Building the Kantorovich potential of four electrons on 8 sites of a square lattice

A finite lattice model has four electrons, at most one per site. The sites are A (0,0), B (1,0), C (2,0), D (0,1), E (1,1), F (2,1), G (1,2), H (2,2):

  A B C
  D E F
    G H

The Coulomb pair energy 120/r is rounded to w = 120, 85, 60, 54, 42 at squared distances r² = 1, 2, 4, 5, 8. The mean occupations are ρ = A 0.3, B 0.6, C 0.4, D 0.5, E 0.8, F 0.6, G 0.5, H 0.3. A plan is a mixture of configurations (lists of occupied sites) with these means, and V is the least mean repulsion of any plan. No quantum state with these occupations has less.

The pair energies are
    B   C   D   E   F   G   H
A 120  60 120  85  54  54  42
B     120  85 120  85  60  54
C          54  85 120  54  60
D             120  60  85  54
E                 120 120  85
F                      85 120
G                         120

Given any potential u on the sites, call a configuration's repulsion minus its sum of u its net energy. If c is the lowest of the 70 net energies, averaging gives V ≥ c + Σ u_i ρ_i. Start from the Fermi–Amaldi potential, 3/4 of Σ_{j≠i} w_ij ρ_j, rounded: u = A 222, B 240, C 227, D 224, E 262, F 240, G 224, H 222. The lowest is ACEH, with c = 417 − 222 − 227 − 262 − 222 = −516, so V ≥ −516 + 945.6 = 429.6.

If every lowest configuration has at most k electrons in a set S, but ρ(S) > k, raising u on S by δ gains δ(ρ(S) − k), until a fuller configuration ties. Each step scans many sets for an S with a large gain. It lists the configurations that are lowest, then one that ties with them soonest and its present net energy.
1. S = BEF has ρ = 2 but gets 1 from ACEH. ABFG has 2 there, at 458 − 222 − 240 − 240 − 224 = −468, so δ = 48. Now u = (222, 288, 227, 224, 310, 288, 224, 222), c = −564, V ≥ 477.6.
2. S = BCEF has ρ = 2.4 but gets 2 from ABFG, ACEH, BDFG, BDFH. ABEF has 3 there, at 584 − 222 − 288 − 310 − 288 = −524, so δ = 40. Now u = (222, 328, 267, 224, 350, 328, 224, 222), c = −644, V ≥ 493.6.
3. S = CDEG has ρ = 2.2 but gets at most 2 from ABEF, ABFG, ACEH, BDFG, BDFH, BEFH. BCEG has 3 there, at 559 − 328 − 267 − 350 − 224 = −610, so δ = 34. Now u = (222, 328, 301, 258, 384, 328, 258, 222), c = −712, V ≥ 500.4.
4. S = ABDE has ρ = 2.2 but gets 2 from ACEH, BCEG, BDFG, CDEF. BDEF has 3 there, at 590 − 328 − 258 − 384 − 328 = −708, so δ = 4. Now u = (226, 332, 301, 262, 388, 328, 258, 222), c = −720, V ≥ 501.2.
5. S = EFGH has ρ = 2.2 but gets 2 from ACEH, BCEG, BDEF, BDFG, CDEF. BEFG has 3 there, at 590 − 332 − 388 − 328 − 258 = −716, so δ = 4. Now u = (226, 332, 301, 262, 392, 332, 262, 226), c = −728, V ≥ 502.
6. S = ADEG has ρ = 2.1 but gets 2 from ACEH, BCEG, BDEF, BDFG, BEFG, CDEF. ACEG has 3 there, at 458 − 226 − 301 − 392 − 262 = −723, so δ = 5. Now u = (231, 332, 301, 267, 397, 332, 267, 226), c = −738, V ≥ 502.5.
7. S = DEGH has ρ = 2.1 but gets 2 from ACEG, ACEH, BCEG, BDEF, BDFG, BEFG, CDEF. CDEH has 3 there, at 458 − 301 − 267 − 397 − 226 = −733, so δ = 5. Now u = (231, 332, 301, 272, 402, 332, 272, 231), c = −748, V ≥ 503.

The lowest configurations can now be mixed into ρ, and such a plan attains the bound:
probability | configuration | repulsion | sum of u
0.2 | ACEH | 60 + 85 + 42 + 85 + 60 + 85 = 417 | 1165
0.2 | BDEF | 85 + 120 + 85 + 120 + 60 + 120 = 590 | 1338
0.2 | BDFG | 85 + 85 + 60 + 60 + 85 + 85 = 460 | 1208
0.2 | BEFG | 120 + 85 + 60 + 120 + 120 + 85 = 590 | 1338
0.1 | ACEG | 60 + 85 + 54 + 85 + 54 + 120 = 458 | 1206
0.1 | CDEH | 54 + 85 + 60 + 120 + 54 + 85 = 458 | 1206
Hence V = 0.2·417 + 0.2·590 + 0.2·460 + 0.2·590 + 0.1·458 + 0.1·458 = 503, which is 127.27 below the mean field, Σ_{i<j} w_ij ρ_i ρ_j = 630.27. Relative to that 127.27, the gap was 58% initially, 7.4% after step 2, 1.4% after step 4 and 0.39% after step 6.